Ising model on the simple cubic lattice, with J₁, J₃, W and h

The infinite simple cubic lattice consists of the integer points (x, y, z), with metric R² = x² + y² + z². Each site has a spin σ = ±1, and H = Σ J σᵢσⱼ + Σ W σᵢσⱼσₖ − Σ h σᵢ, counting each pair once, with couplings labelled by symmetry class. W acts on every image of the right triangle (0,0,0), (1,1,0), (0,0,1) (24 per site).

class | R² | example | pairs per site
1 | 1 | (0,0,0) to (1,0,0) | 3
3 | 3 | (0,0,0) to (1,1,1) | 4

Bound the ground-state energy per site, E₀, for (J₁, J₃, W, h) = (4, −1, 1, 2), (−4, 1, 1, 26), (−4, 2, 1, 58), (−3, 3, 1, 22) and (4, −2, 1, 22).

With spatial averages M = ⟨σ⟩, C = ⟨σᵢσⱼ⟩ and T = ⟨σᵢσⱼσₖ⟩, the energy per site is E = 3J₁C₁ + 4J₃C₃ + 24WT − hM. An inequality that holds in every state of a small cluster can be averaged over all the cluster's symmetry images. That makes it a linear constraint on these moments in any configuration, periodic or not. Below, a, b, c, … are the values on a cluster's sites, in order, and brackets give the classes of their pairs. Each step adds a constraint that the last optimum violates, and minimizes E again. The steps were picked from a wider search, with the final certificate known.

For (4, −1, 1, 2), E = −2M + 12C₁ − 4C₃ + 24T. Term by term, E ≥ −42 at the moments (M, C₁, C₃, T) = (1, −1, 1, −1).
On the pair a (0,0,0), b (1,0,0) [in class 1], L₁ = ⟨(1−a)(1−b)⟩ = 1 − 2M + C₁ ≥ 0. It was −2 at the last optimum; now linear programming gives E ≥ −40 at (0, −1, 1, −1).
On the right triangle a (0,0,0), b (1,1,0), c (0,0,1) [ac in class 1; abc in T], ⟨(1−a)(1+b)(1−c) + (1+a)(1+b)(1+c)⟩ = 2 + 2M + 2C₁ + 2T, so L₂ = 1 + M + C₁ + T ≥ 0. It was −1; now E ≥ −98/3 at (1/3, −1/3, 1, −1).
On (0,0,0), (1,1,0), (0,0,1) [bc in class 3; abc in T], ⟨(1−a)(1−b)(1+c) + (1−a)(1+b)(1−c)⟩ = 2 − 2M − 2C₃ + 2T, so L₃ = 1 − M − C₃ + T ≥ 0. It was −4/3; now E ≥ −82/3 at (1/3, −1/3, −1/3, −1).
On the rectangle a (0,0,0), b (1,1,0), c (0,0,1), d (1,1,1), add these lines, whose means follow the arrows:
  ac + bd → 2C₁
  abc + abd + acd + bcd → 4T
Over 2⁴ states the least sum is −2, so L₄ = 1 + C₁ + 2T ≥ 0. It was −4/3; now E ≥ −16 at (0, −1, 1, 0).
On the tetrahedron a (0,0,0), b (1,0,0), c (1,1,0), d (0,0,1), add:
  −(a + b) → −2M
  ab + ad + bc → 3C₁
  −cd → −C₃
  acd + bcd → 2T
Over 2⁴ states the least sum is −2, so L₅ = 2 − 2M + 3C₁ − C₃ + 2T ≥ 0. It was −2; now E ≥ −46/3 at (−1/3, −1/3, 1, −1/3).
On a (0,0,0), b (1,0,0), c (0,1,0), d (0,0,1), e (1,1,1) [ab, ac, ad in class 1; bc, bd, be, cd, ce, de in a further class 2, with R² = 2; ae in 3], ⟨(2a+b+c+d−e+1)²⟩ = 9 + 8M + 12C₁ − 4C₃ ≥ 1, as the sum is odd, so L₆ = 2 + 2M + 3C₁ − C₃ ≥ 0. It was −2/3; now E ≥ −15 at (−1/2, 0, 1, −1/2).
The certificate is E + 15 = (1/2)L₂ + (7/2)L₃ + 10L₄ + (1/2)L₆, in which no term is negative. From above, a search of periodic cells suggests σ = +1 only at (0,0,0), with periods (1,1,1), (1,−1,1), (−1,1,1) (4-site cell). Per cell 6 of 12 and 0 of 16 pairs are antiparallel, which matches the optimum, so E₀ = −15.
Relative to the ordering energy (a uniformly random configuration’s energy minus this one’s), 15, the gap went 180%, 167%, 118%, 82%, 6.7%, 2.2%, 0, and dropping one constraint reopens it to 20% (L₃), 60% (L₄) or 2.2% (L₆). Dropping just L₂ costs nothing. The simpler choice of σ = −1 everywhere has moments (−1, 1, 1, −1), so the certificate's nonzero term is L₆ = 2, and it lies (1/2)·2 = 1 above the lower bound.

For (−4, 1, 1, 26), E = −26M − 12C₁ + 4C₃ + 24T. With L₁ to L₆, E ≥ −66 at (1, 1, −1, −1).
On (0,0,0), (1,1,1) [in class 3], L₇ = ⟨(1−a)(1−b)⟩ = 1 − 2M + C₃ ≥ 0. It was −2; now E ≥ −46 at (1/3, 1, −1/3, −1).
On the sites of L₂, ⟨(1−a)(1−b)(1+c) + (1+a)(1−b)(1−c)⟩ = 2 − 2M − 2C₁ + 2T, so L₈ = 1 − M − C₁ + T ≥ 0. It was −4/3; now E ≥ −25 at (1/2, 0, 0, −1/2).
On a (0,0,0), b (1,0,0), c (0,1,0), d (0,0,1), e (1,1,1), add:
  −2(a + e) → −4M
  −(ab + ac + ad) → −3C₁
  ae → C₃
  bc + bd + cd − (be + ce + de) → 0, in class 2
  2(abe + ace + ade) → 6T
Over 2⁵ states the least sum is −4, so L₉ = 4 − 4M − 3C₁ + C₃ + 6T ≥ 0. It was −1; now E ≥ −22 at (3/5, 1/5, 1/5, −1/5).
On the octahedron a (0,0,0), b (0,1,0), c (1,1,0), d (0,0,1), e (1,0,1), f (1,1,1), add:
  −4(a + b + c + d + e + f) → −24M
  −2(af + be + cd) → −6C₃
  3(abe + abf + acd + acf + adf + aef + bcd + bce + bde + bef + cde + cdf) → 36T
Over 2⁶ states the least sum is −18, so L₁₀ = 3 − 4M − C₃ + 6T ≥ 0. It was −4/5; now E ≥ −21 at (1/2, 1/3, 0, −1/6).
The certificate is E + 21 = (15/4)L₇ + (15/2)L₈ + (3/2)L₉ + (5/4)L₁₀. Take σ = −1 only at (0,0,0), with periods (1,0,0), (0,2,0), (0,0,2) (4-site cell). Per cell 4 of 12 and 8 of 16 pairs are antiparallel, which matches the optimum, so E₀ = −21.
Relative to the ordering energy, 21, the gap went 214%, 119%, 19%, 4.8%, 0, and dropping one constraint reopens it to 12% (L₇), 12% (L₈), 14% (L₉) or 4.8% (L₁₀). As C₁ = 1/3 + (1/6)L₇ − L₈ + (1/6)L₁₀, any configuration within ε of E₀ has 1/3 − (2/15)ε ≤ C₁ ≤ 1/3 + (2/15)ε.

For (−4, 2, 1, 58), E = −58M − 12C₁ + 8C₃ + 24T. With L₁ to L₁₀, E ≥ −40 at (2/3, 1/3, 1/3, 0).
On the cube a (0,0,0), b (1,0,0), c (0,1,0), d (1,1,0), e (0,0,1), f (1,0,1), g (0,1,1), k (1,1,1), add:
  −15(a + b + c + d + e + f + g + k) → −120M
  ab + ac + ae + bd + bf + cd + cg + dk + ef + eg + fk + gk → 12C₁
  −18(ak + bg + cf + de) → −72C₃
  6(abg + abk + acf + ack + ade + adk + aek + afk + agk + bcf + bcg + bde + bdg + beg + bfg + bgk + cde + cdf + cef + cfg + cfk + def + deg + dek) → 144T
Over 2⁸ states the least sum is −84, so L₁₁ = 7 − 10M + C₁ − 6C₃ + 12T ≥ 0. It was −4/3; now E ≥ −79/2 at (3/4, 1/2, 1/2, 1/4).
The certificate is E + 79/2 = (57/8)L₃ + (139/8)L₇ + (99/8)L₈ + (3/8)L₁₁. Take σ = −1 only at (0,0,0), with periods (2,0,0), (0,2,0), (0,0,2) (8-site cell). Per cell 6 of 24 and 8 of 32 pairs are antiparallel, which matches the optimum, so E₀ = −79/2.
Relative to the ordering energy, 79/2, the gap went 1.3%, 0, and dropping one constraint reopens it to 37% (L₇), 15% (L₈) or 1.3% (L₁₁). Dropping just L₃ costs nothing. The simpler choice of σ = +1 everywhere has moments (1, 1, 1, 1), so the certificate's nonzero term is L₁₁ = 4, and it lies (3/8)·4 = 3/2 above the lower bound.

For (−3, 3, 1, 22), E = −22M − 9C₁ + 12C₃ + 24T. With L₁ to L₁₁, E ≥ −24 at (0, 0, −1, −1/2).
On the sites of L₃, ⟨(1+a)(1−b)(1−c) + (1+a)(1+b)(1+c)⟩ = 2 + 2M + 2C₃ + 2T, so L₁₂ = 1 + M + C₃ + T ≥ 0. It was −1/2; now E ≥ −429/19 at (3/19, −1/19, −13/19, −9/19).
On the sites of L₄, add:
  ad + bc → 2C₃
  abc + abd + acd + bcd → 4T
Over 2⁴ states the least sum is −2, so L₁₃ = 1 + C₃ + 2T ≥ 0. It was −12/19; now E ≥ −21 at (0, 1, −1, 0).
On the sites of L₉, add:
  b + c + d − 3a − 4e → −4M
  −2(ab + ac + ad) → −6C₁
  3ae → 3C₃
  bc + bd + cd − (be + ce + de) → 0, in class 2
  2(abe + ace + ade) → 6T
Over 2⁵ states the least sum is −5, so L₁₄ = 5 − 4M − 6C₁ + 3C₃ + 6T ≥ 0. It was −4; now E ≥ −61/3 at (1/3, 1/9, −1/3, −1/3).
On the sites of L₁₁, add:
  −3(a + b + c + d + e + f + g + k) → −24M
  ak + bg + cf + de → 4C₃
  2(abg + abk + acf + ack + ade + adk + aek + afk + agk + bcf + bcg + bde + bdg + beg + bfg + bgk + cde + cdf + cef + cfg + cfk + def + deg + dek) → 48T
Over 2⁸ states the least sum is −20, so L₁₅ = 5 − 6M + C₃ + 12T ≥ 0. It was −4/3; now E ≥ −19 at (1/4, 1/6, −1/2, −1/4).
The certificate is E + 19 = 5L₇ + (3/2)L₁₃ + (3/2)L₁₄ + L₁₅. Take σ = −1 only at (0,0,0), (0,1,0), (0,0,1), with periods (2,0,0), (0,2,0), (0,0,2) (8-site cell). Per cell 10 of 24 and 24 of 32 pairs are antiparallel, which matches the optimum, so E₀ = −19.
Relative to the ordering energy, 19, the gap went 26%, 19%, 11%, 7.0%, 0, and dropping one constraint reopens it to 21% (L₇), 3.2% (L₁₃), 11% (L₁₄) or 7.0% (L₁₅). As C₁ = 1/6 + (5/24)L₇ + (1/4)L₁₃ − (1/6)L₁₄ + (1/24)L₁₅, any configuration within ε of E₀ has 1/6 − (1/9)ε ≤ C₁ ≤ 1/6 + (1/6)ε.

For (4, −2, 1, 22), E = −22M + 12C₁ − 8C₃ + 24T. With L₁ to L₁₅, E ≥ −479/28 at (3/8, −1/4, 1/28, −13/56).
On a (0,0,0), b (1,0,0), c (0,1,0), d (1,1,0), e (0,0,1), f (1,0,1), add:
  −2(c + d + e + f) − 6(a + b) → −20M
  2(ab + ac + ae + bd + bf) + cd + ef → 12C₁
  −4(cf + de) → −8C₃
  2(acf + ade + bcf + bde) + cde + cdf + cef + def → 12T
Over 2⁶ states the least sum is −12, so L₁₆ = 3 − 5M + 3C₁ − 2C₃ + 3T ≥ 0. It was −11/28; now E ≥ −1862/113 at (19/113, −31/113, 17/113, −39/113).
On the sites of L₁₁, add:
  −3(a + b + c + d + e + f + g + k) → −24M
  ab + ac + ae + bd + bf + cd + cg + dk + ef + eg + fk + gk → 12C₁
  −2(ak + bg + cf + de) → −8C₃
  2(abg + abk + acf + ack + ade + adk + aek + afk + agk + bcf + bcg + bde + bdg + beg + bfg + bgk + cde + cdf + cef + cfg + cfk + def + deg + dek) → 48T
Over 2⁸ states the least sum is −20, so L₁₇ = 5 − 6M + 3C₁ − 2C₃ + 12T ≥ 0. It was −144/113; now E ≥ −15 at (1/2, 0, 0, −1/6).
The certificate is E + 15 = (1/5)L₇ + (3/80)L₁₁ + (27/10)L₁₆ + (103/80)L₁₇. Take σ = −1 only where 2x + 2y + z ≡ 0 mod 4 (4-site cell). Per cell 6 of 12 and 8 of 16 pairs are antiparallel, which matches the optimum, so E₀ = −15.
Relative to the ordering energy, 15, the gap went 14%, 9.9%, 0, and dropping one constraint reopens it to 8.3% (L₁₆) or 9.9% (L₁₇). Dropping just L₇ or L₁₁ costs nothing. The simpler choice of σ = −1 only where x + y + z ≡ 0 mod 2 (2-site cell, rock-salt order) has moments (0, −1, −1, 0), so the certificate's nonzero terms are L₁₁ = 12, L₁₆ = 2 and L₁₇ = 4, and it lies (3/80)·12 + (27/10)·2 + (103/80)·4 = 11 above the lower bound.

The searches whose results were kept took 2 s.